First stop band for sound in a laminate of three layers

Longitudinal waves cross an infinite laminate of period 1, obeying −(p u′)′ = λ w u with λ = (2πν)². Its layers have thicknesses d = 0.1, 0.7 and 0.2, moduli p = 1, 4 and 2, and densities w = 5, 3 and 12. Bound the frequencies ν₁ and ν₂ at the edges of the first gap.

Bounds are rounded outwards (lower ones down, upper ones up). Percentages come from the printed numbers, and those after “at least” are rounded down.

The edges are the two lowest antiperiodic eigenvalues λⱼ = 1/xⱼ, and by Hadamard's theorem the period's transfer matrix has (2 + tr T)/4 = Π(1 − λxⱼ). A layer with r = d/p, m = wd and φ² = λrm multiplies (u, pu′) by [[cos φ, r sin φ/φ], [−λm sin φ/φ, cos φ]]. The running product T is a power series with exact rational coefficients, shown here cut short and rounded:

through layer | r | m | T₁₁ | T₁₂ | T₂₁ | T₂₂
1 | 0.1 | 0.5 | 1 − 0.025λ + 0.00010417λ² | 0.1 − 0.00083333λ | −0.5λ + 0.0041667λ² | 1 − 0.025λ + 0.00010417λ²
2 | 0.175 | 2.1 | 1 − 0.29625λ + 0.016414λ² | 0.275 − 0.034302λ | −2.6λ + 0.27717λ² | 1 − 0.41875λ + 0.024938λ²
3 | 0.1 | 2.4 | 1 − 0.67625λ + 0.092480λ² | 0.375 − 0.11318λ | −5λ + 1.3962λ² | 1 − 1.1988λ + 0.18631λ²

The full, unrounded product has
(2 + tr T)/4 ≈ 1 − 0.46875 λ + 0.069698307 λ² − 0.0040829963 λ³ + 0.00012747155 λ⁴ − 2.4709019×10⁻⁶ λ⁵ + …

The xⱼ are the Green's operator's eigenvalues, all positive, and Newton's identities give its traces sₙ = Σ xⱼⁿ:
s₁ = Σr Σm/4 = 0.375×5/4 = 0.46875
s₂ ≈ 0.46875 s₁ − 0.069698307 × 2 ≈ 0.080329949
s₃ ≈ 0.46875 s₂ − 0.069698307 s₁ + 0.0040829963 × 3 ≈ 0.017232571
s₄ ≈ 0.46875 s₃ − 0.069698307 s₂ + 0.0040829963 s₁ − 0.00012747155 × 4 ≈ 0.0038829245
s₅ ≈ 0.46875 s₄ − 0.069698307 s₃ + 0.0040829963 s₂ − 0.00012747155 s₁ + 2.4709019×10⁻⁶ × 5 ≈ 0.00089962894

Since x₁ ≤ s₁, ν₁ ≥ 0.232 (Lyapunov, Krein). The ratio sₙ/sₙ₋₁ bounds x₁ from below, being a weighted mean of the xⱼ. Likewise the roots of (s₃ − xs₂)(s₅ − xs₄) = (s₄ − xs₃)² are Ritz values, and bound x₁ and x₂ from below. From these s₂ to s₅, x² − 0.3580654x + 0.02847583 ≈ 0, so x₁ ≥ 0.23883 and x₂ ≥ 0.119. Each leaves less of s₅ for the other: x₁⁵ + x₂⁵ ≤ s₅, with x₂ ≤ x₁, gives x₁ ≤ 0.24462 and x₂ ≤ 0.166. The exact traces confirm all four. Without rounding, in terms of ν = 1/(2π√x), and ending at other traces, against a true gap of about 0.09700 (uncertified, from the roots of 2 + tr T):

last trace | ν₁ | ν₂ | share of the gap proved
1 | ≥ 0.232 | ≥ 0.328 | none
2 | [0.298, 0.385] | ≥ 0.355 | none
3 | [0.313, 0.344] | ≥ 0.360 | 16.5%
4 | [0.318, 0.334] | [0.369, 0.792] | 36.1%
5 | [0.3218, 0.3257] | [0.391, 0.461] | 67.3%
6 | [0.32302, 0.32345] | [0.413, 0.426] | 92.3%
7 | [0.323171, 0.323208] | [0.4191, 0.4209] | 98.9%
8 | [0.3231844, 0.3231874] | [0.42003, 0.42029] | 99.8%
9 | [0.3231854, 0.3231858] | [0.420167, 0.420205] | 99.98%

Nine traces take 15 ms and forbid 0.3231858 < ν < 0.420167, a band 26% as wide as its central frequency. By their upper bounds, the two edges supply at least 51% and 30% of s₁, and 82% and 17% of s₃. The travel time is Σ√(rm) ≈ 0.224 + 0.606 + 0.490, so Bragg's condition gives ν ≈ 0.379, inside the gap.